Two charged anyons with statistics parameter 2/3 in a trap, between two solvable couplings

Two anyons in a plane gain the phase exp(iπα), α = 2/3, on exchange, and their wavefunction vanishes at contact. They have H = ½(p₁² + p₂² + r₁² + r₂²) + V in oscillator units, with V = 1/r at distance r. E is the lowest level with relative angular momentum α and an unexcited centre of mass.

Bounds are rounded outwards (lower ones down, upper ones up), and λ's fraction of the way between the solvable couplings is rounded down. Relative errors come from the printed numbers.

Write the state as f(r) times the free r^(2/3) exp(−r²/4). On f, H = 8/3 + K + V, and means ⟨…⟩ have the weight r^(7/3) exp(−r²/2). Here Krᵏ = k rᵏ − k(k + 4/3) rᵏ⁻². With V = λ/r and ε = E − 8/3, f = Σcₖrᵏ needs k(k + 4/3)cₖ = λcₖ₋₁ + (k − 2 − ε)cₖ₋₂, with c₀ = 1.

At λ = 0, f = 1 has ε = 0.

To end at degree 1 the series needs ε = 1, and then c₁ = (3/7)λ and c₂ = −3/20 + (9/140)λ². The largest zero of c₂, λ² = 7/3, λ ≈ 1.52753, gives the nodeless ground state f ≈ 1 + 0.6547r.

ε(λ) is concave, being a minimum of linear functions, and λ = 1 lies at least 0.65465 of the way from 0 to 1.52753, so ε ≥ 0.65465 ≥ 0.654. The two exact states, used as trial states, give the tangents 1 × 0.72667 ≤ 0.7267 and 1 − 0.52753 × 0.59430 ≤ 0.6865, whose slopes are their means of 1/r. The chord can be rescaled. Give the first problem 0.37 of the relative kinetic energy and 0.266 of the trap, and the second the rest. They use 1.52753(0.63³ × 0.734)^¼ ≈ 0.9998 of λ, so ε ≥ (5/3)√(0.37 × 0.266) + (8/3)√(0.63 × 0.734) − 5/3 ≥ 0.6695.

At λ = 1 itself, take ε = 0.428, the best from a scan, and stop at degree 1, working with exact coefficients and rounding only for display:
f ≈ 1 + (3/7)r
(K + V − 0.428)f ≈ 0.0005714 + 0.2451r.
Both are positive, so Barta gives ε ≥ 0.428.

⟨Krᵏ⟩ = 0 and ⟨r⟩ = μ = √2 Γ(13/6)/Γ(5/3) ≈ 1.695560 give ⟨r²⟩ = 10/3. So Barta's unrounded f has ⟨f²⟩ ≈ 3.0656, mean 0.428 + 0.250147 and variance 0.002925. The second level is 2 at λ = 0, and it rises with λ, so Temple subtracts 0.002925/(2 − 0.678147).

Against the estimate ε ≈ 0.67675052 from 14 powers:
method | ε | relative error
chord | ≥ 0.654 | 3.4%
rescaled chord | ≥ 0.6695 | 1.1%
series of degree 1 | ≥ 0.428 | 37%
Temple | ≥ 0.67593 | 0.12%
better tangent | ≤ 0.6865 | 1.4%
mean of Barta's f | ≤ 0.6782 | 0.21%
Hence 3.34259 ≤ E ≤ 3.3449.